Rabi model with a Stark term and a Kerr term: bounds on ⟨σz⟩

A doublet (σz = ±1, σ₊ = σ₋† = |↑⟩⟨↓|) couples to an untruncated oscillator a. In units of a's quantum,
H = a†a + 2.5σz + 0.25σz a†a + 0.02a†²a² + 0.8(a + a†)(σ₊ + σ₋).
Enclose ⟨σz⟩ in the lowest of the states that H connects to |0,↑⟩ (no quanta).

Bounds are rounded outwards (lower ones down, upper ones up), and pivots are rounded down. Widths come from the printed numbers.

aσ₋ annihilates |0,↑⟩, and a†σ₋ and a†σ₊ alternately generate |0,↑⟩, |1,↓⟩, |2,↑⟩, |3,↓⟩, |4,↑⟩, …. In this chain d(n) = ⟨n|H|n⟩ and β(n) = ⟨n−1|H|n⟩², counting sites from 0.
|2j,↑⟩: d(2j) = 2j + 2.5 + 0.25(2j) + 0.02(2j)(2j−1) = 0.08j² + 2.46j + 2.5, β(2j) = 0.64(2j).
|2j+1,↓⟩: d(2j+1) = (2j+1) − 2.5 − 0.25(2j+1) + 0.02(2j+1)(2j) = 0.08j² + 1.54j − 1.75, β(2j+1) = 0.64(2j+1).
Thus d = 2.5, −1.75, 5.04, −0.13, 7.74, 1.65, 10.6, 3.59, … and β = 0, 0.64, 1.28, 1.92, 2.56, 3.2, 3.84, 4.48, ….

The lowest state is a trial state for H + εσz, whose lowest level therefore obeys E(ε) ≤ E(0) + ε⟨σz⟩. So E(0) is needed from above, and E(±ε) from below. The state ψ = (35, −200, 38, −31, 6, −3) has Σψ² = 43675 and Σdψ² = 3062.5 − 70000 + 7277.76 − 124.93 + 278.64 + 14.85 = −59491.18, and the links subtract 2(7000√0.64 + 7600√1.28 + 1178√1.92 + 186√2.56 + 18√3.2) ≥ 32321, so ⟨H⟩ ≤ (−59491.18 − 32321)/43675 ≤ −2.1021. Its own value of σz, (1225 − 40000 + 1444 − 961 + 36 − 9)/43675 ≈ −0.876, is no bound.

For ε = 0.05, d(2j) = 0.08j² + 2.46j + 2.55 and d(2j+1) = 0.08j² + 1.54j − 1.8. For any weight q > 0, a link can lower the energy by at most qψ(n)² + (β/q)ψ(n−1)², by a completed square. So H ≥ diag R, with R(n) = d(n) − q(n) − β(n+1)/q(n+1) and q(0) = 0. The weights q(2j) = 1.6(2j) and q(2j+1) = 0.5(2j+1) give
R(2j) = 0.08j² + 2.46j + 2.55 − 1.6(2j) − 1.28 = 0.08j² − 0.74j + 1.27,
R(2j+1) = 0.08j² + 1.54j − 1.8 − 0.5(2j+1) − 0.4 = 0.08j² + 0.54j − 2.7.
Beyond site 5, R(n) ≥ R(10) = −0.43 ≥ x = −2.1464, so there the pivots of H − x, eliminated inwards by p(n) = d(n) − x − β(n+1)/p(n+1), are at least q(n). From q(6) = 9.6, rounding down:
p(5): 3.7464 − 3.84/9.6 → 3.3464
p(4): 9.9364 − 3.2/3.3464 → 8.9801
p(3): 1.9664 − 2.56/8.9801 → 1.6813
p(2): 7.2364 − 1.92/1.6813 → 6.0944
p(1): 0.3464 − 1.28/6.0944 → 0.1363
p(0): 4.6964 − 0.64/0.1363 → 0.0008
All are positive, so E(0.05) ≥ −2.1464.

For ε = −0.05, d(2j) = 0.08j² + 2.46j + 2.45 and d(2j+1) = 0.08j² + 1.54j − 1.7. The same q gives R(2j) = 0.08j² − 0.74j + 1.17 and R(2j+1) = 0.08j² + 0.54j − 2.6. Beyond site 5, R(n) ≥ R(10) = −0.53 ≥ x = −2.0586, and from q(6) = 9.6:
p(5): 3.7586 − 3.84/9.6 → 3.3586
p(4): 9.7486 − 3.2/3.3586 → 8.7958
p(3): 1.9786 − 2.56/8.7958 → 1.6875
p(2): 7.0486 − 1.92/1.6875 → 5.9108
p(1): 0.3586 − 1.28/5.9108 → 0.142
p(0): 4.5086 − 0.64/0.142 → 0.0015
So E(−0.05) ≥ −2.0586.

Hence ⟨σz⟩ ≥ (−2.1464 + 2.1021)/0.05 = −0.886 and ⟨σz⟩ ≤ (−2.1021 + 2.0586)/0.05 = −0.87. With more digits in the energies:
last site kept | ε | lower | upper | width/range of σz
2 | ±0.1 | −1.25 | −0.49 | 0.38
2 | ±0.01 | −4.58 | 2.83 | 3.7
2 | ±0.001 | −37.9 | 36.2 | 37
5 | ±0.1 | −0.8827 | −0.8732 | 0.0048
5 | ±0.01 | −0.886 | −0.870 | 0.0080
5 | ±0.001 | −0.95 | −0.80 | 0.075
9 | ±0.1 | −0.8819 | −0.8739 | 0.0040
9 | ±0.01 | −0.87843 | −0.87763 | 4.0e-4
9 | ±0.001 | −0.878073 | −0.877991 | 4.1e-5

The curvature −E″(0) ≈ 0.080 adds about 0.080|ε| to the width at small ε, while errors in the energies are divided by |ε|. From the row with last site 9 and ε = ±0.001, −0.878073 ≤ ⟨σz⟩ ≤ −0.877991.